CO¹³⁺ at a bond length of 2, lowest δ state: from a local energy fitted at a few configurations to a proof

An electron moves around two fixed nuclei on the z axis: A, of charge 8, at z = −1, and B, of charge 6, at z = 1. Its distances are a from A and b from B. E is the lowest level with angular momentum 2 about the z axis. In atomic units, without the constant Coulomb energy between A and B,
  H = −∇²/2 + V, with V = −8/a − 6/b.
A large variational calculation gives E ≈ −6.41631 (computed), and the continuum for this symmetry starts at 0. The task is to prove a lower bound without a basis set.

The configurations are |a − b| ≤ 2 ≤ a + b. Let c = (a² + b² − 4)/(2ab), the cosine of the angle between the directions to A and B. The lowest state is unique and has no nodes beyond those that its symmetry forces, so it is χ times a function of a and b, where χ = (x + iy)². As ∇²χ = 0, ∇²(χf) = χΔf, where Δf = ∇²f + 2∇χ·∇f/χ. Then
  |∇a|² = 1, |∇b|² = 1, ∇a·∇b = c, Δa = 6/a, Δb = 6/b.

The local energy of φ = χ exp(−S) is
  W = Hφ/φ = V + ΔS/2 − |∇S|²/2.
For any state ψ of this form, integration by parts gives ⟨ψ|H − W|ψ⟩ = ∫|∇ψ − ψ∇φ/φ|²/2 ≥ 0, so E ≥ inf W (Barta's inequality). Here S must be finite inside the region. It may have cusps, but no kink across a surface, which would add a delta function to W. It is easy to choose the coefficients that maximize the lowest W on a sample of configurations, but that proves nothing, since the optimum tends to push W down wherever it is not sampled. So minimize W numerically to find a counterexample, a simple configuration where W is lower, add it to the sample, and optimize again. The coefficients are rounded one at a time, optimizing the rest again. Rounding can lower W a little. The final bound is a round number just below inf W, and its gap to E comes from the printed numbers. Where W can diverge, the constraint is that its leading coefficient is not negative. Limits are for ε → 0⁺.

Take S = αa + βb + γ ln(5 − a + b) + δ ln(1 + a + b), for which
  W = (3α − 8)/a + 3(β − 2)/b + 3δ/(a(1 + a + b)) + 3δ/(b(1 + a + b)) − δ/(1 + a + b)² − δc/(1 + a + b)² − 3γ/(a(5 − a + b)) + 3γ/(b(5 − a + b)) − γ/(5 − a + b)² + γc/(5 − a + b)² − (α + δ/(1 + a + b) − γ/(5 − a + b))²/2 − (β + δ/(1 + a + b) + γ/(5 − a + b))²/2 − c(α + δ/(1 + a + b) − γ/(5 − a + b))(β + δ/(1 + a + b) + γ/(5 − a + b)).
The last two terms of S were picked by scanning about 40 simple ones, with constants sized from the variational wave function. That scan already optimized S over all configurations, and proved E ≥ −6.444 with
  S = 4.594a − 1.048b + 11.4 ln(5 − a + b) − 0.74 ln(1 + a + b).
Here the coefficients are found again from a sample, and the known optimum's gap to E sets how finely to round, and when to stop.

Begin with a sample of typical configurations, drawn at random from the variational wave function and moved to the nearest points of a coarse grid:
  a = 1.75, b = 3.25 (on the side of A): W ≈ −6.418 + 1.714α + 0.9231β − 0.1254γ + 0.3883δ − (0.7071α + 0.5983β − 0.01674γ + 0.2176δ)² − (0.3768β + 0.05798γ + 0.06281δ)²
  a = 0.75, b = 2.25 (on the side of A): W = −α²/2 − 13αβ/27 + 28αγ/351 − 10αδ/27 − β²/2 − 28βγ/351 − 10βδ/27 − 56γ²/4563 − 5δ²/54 + 4α + 4β/3 − 1928γ/4563 + 67δ/54 − 40/3
  a = 1.25, b = 2.75 (on the side of A): W ≈ −8.58 + 2.4α + 1.09β − 0.207γ + 0.628δ − (0.707α + 0.527β − 0.0277γ + 0.247δ)² − (0.471β + 0.0725γ + 0.0943δ)²
  a = 1.25, b = 1.75 (on the side of A): W = −α²/2 − αβ/7 + 12αγ/77 − 2αδ/7 − β²/2 − 12βγ/77 − 2βδ/7 − 24γ²/847 − δ²/14 + 12α/5 + 12β/7 − 648γ/4235 + 67δ/70 − 344/35
  a = 0.5, b = 2 (on the side of A): W ≈ −19 + 6α + 1.5β − 0.713γ + 2.05δ − (0.707α + 0.0884β − 0.0952γ + 0.227δ)² − (0.702β + 0.108γ + 0.2δ)²

Round 1. The best coefficients for the sample are about δ = −0.82, γ = −7.9, β = 1.999 and α = 1.536, and the lowest W in it is then −6.326. That is above the computed E, so W must be lower somewhere else.
A counterexample is a = 2 + ε, b = ε (at B), where
  εW → 3β + γ + δ − 6.
With these coefficients that is −8.7, so W → −∞. Add it to the sample.

Round 2. The best coefficients for the sample are about δ = −0.8, γ = 8.7, β = −0.629 and α = 4.1814, and the lowest W in it is then −6.389. That is above the computed E, so W must be lower somewhere else.
A counterexample is a = 1.95, b = 0.05 (between A and B, on the side of B), where
  W ≈ −124.1 + 1.538α + 60β + 18.65γ + 20.51δ − (0.7071α − 0.7071β − 0.4562γ)².
With these coefficients that is −9.88. Add it to the sample.

Round 3. The best coefficients for the sample are about δ = −0.8, γ = 9.1, β = −0.691 and α = 4.245, and the lowest W in it is then −6.393. That is above the computed E, so W must be lower somewhere else.
A counterexample is a = 1.85, b = 0.15 (between A and B, on the side of B), where
  W ≈ −44.324 + 1.6216α + 20β + 5.3856γ + 7.2072δ − (0.70711α − 0.70711β − 0.42855γ)².
With these coefficients that is −8.19. Add it to the sample.

Round 4. The best coefficients for the sample are about δ = −0.79, γ = 9.84, β = −0.806 and α = 4.358, and the lowest W in it is then −6.400. That is above the computed E, so W must be lower somewhere else.
A counterexample is a = 1.7, b = 0.3 (between A and B, on the side of B), where
  W ≈ −24.706 + 1.7647α + 10β + 2.1333γ + 3.9216δ − (0.70711α − 0.70711β − 0.39284γ)².
With these coefficients that is −7.228. Add it to the sample.

Round 5. The best coefficients for the sample are about δ = −0.79, γ = 10.9, β = −0.968 and α = 4.525, and the lowest W in it is then −6.410. That is above the computed E, so W must be lower somewhere else.
A counterexample is a = 1.5, b = 0.5 (between A and B, on the side of B), where
  W = −α²/2 + αβ + αγ/2 − β²/2 − βγ/2 − γ²/8 + 2α + 6β + 7γ/8 + 8δ/3 − 52/3.
With these coefficients that is −6.661. Add it to the sample.

Round 6. The best coefficients for the sample are about δ = −0.77, γ = 11.73, β = −1.098 and α = 4.65, and the lowest W in it is then −6.420.
A counterexample is a = 0.5, b = 1.5 (between A and B, on the side of A), where
  W ≈ −20 + 6α + 2β − 0.7222γ + 2.667δ − (0.7071α − 0.7071β − 0.2357γ)².
With these coefficients that is −6.510. Add it to the sample.

Round 7. The best coefficients for the sample are about δ = −0.69, γ = 11.42, β = −1.068 and α = 4.585, and the lowest W in it is then −6.420.
A counterexample is a = 2, b = 1 (on the side of B), where
  W = −α²/2 − αβ/4 + 3αγ/16 − 5αδ/16 − β²/2 − 3βγ/16 − 5βδ/16 − 3γ²/64 − 5δ²/64 + 3α/2 + 3β + 21γ/64 + 67δ/64 − 10.
With these coefficients that is −6.447. Add it to the sample.

Round 8. The best coefficients for the sample are about δ = −0.68, γ = 11.67, β = −1.108 and α = 4.621, and the lowest W in it is then −6.423.
A counterexample is a = 1, b = 2 (on the side of A), where
  W = −α²/2 − αβ/4 + αγ/8 − 5αδ/16 − β²/2 − βγ/8 − 5βδ/16 − γ²/48 − 5δ²/64 + 3α + 3β/2 − 13γ/48 + 67δ/64 − 11.
With these coefficients that is −6.452. Add it to the sample.

Round 9. The best coefficients for the sample are about δ = −0.76, γ = 11.3, β = −1.019 and α = 4.577, and the lowest W in it is then −6.437.
A counterexample is a = 0.4, b = 1.6 (between A and B, on the side of A), where
  W ≈ −23.75 + 7.5α + 1.875β − 0.9593γ + 3.125δ − (0.7071α − 0.7071β − 0.2281γ)².
With these coefficients that is −6.451. Add it to the sample.

Round 10. The best coefficients for the sample are about δ = −0.75, γ = 11.3, β = −1.021 and α = 4.576, and the lowest W in it is then −6.438.
A counterexample is a = 1.4, b = 2.6 (on the side of A), where
  W ≈ −8.022 + 2.1429α + 1.1538β − 0.16867γ + 0.59341δ − (0.70711α + 0.45845β − 0.040105γ + 0.23311δ)² − (0.53835β + 0.086831γ + 0.10767δ)².
With these coefficients that is −6.446. Add it to the sample.

Round 11. The best coefficients for the sample are about δ = −0.72, γ = 11.2, β = −1.009 and α = 4.5435, and the lowest W in it is then −6.441.
A counterexample is a = 0.8, b = 2.1 (on the side of A), where
  W ≈ −12.857 + 3.75α + 1.4286β − 0.3858γ + 1.2415δ − (0.70711α + 0.22097β − 0.077164γ + 0.23797δ)² − (0.67169β + 0.10662γ + 0.17223δ)².
With these coefficients that is −6.448. Add it to the sample.

Round 12. The best coefficients for the sample are about δ = −0.74, γ = 11.4, β = −1.048 and α = 4.594, and the lowest W in it is then −6.441.
No configuration is much lower now. With S = 4.594a − 1.048b + 11.4 ln(5 − a + b) − 0.74 ln(1 + a + b), the inequality W ≥ −6.444, with its denominators cleared, was verified rigorously for all configurations by Bernstein subdivision. That proves E ≥ −6.444, which leaves a gap of 0.028 to the computed E. This bound is the same as the one that the scan had already proved. Without rounding, the lowest W in the sample could reach −6.440 (computed). So no coefficients can give more than about that, and the rest of the gap needs more terms.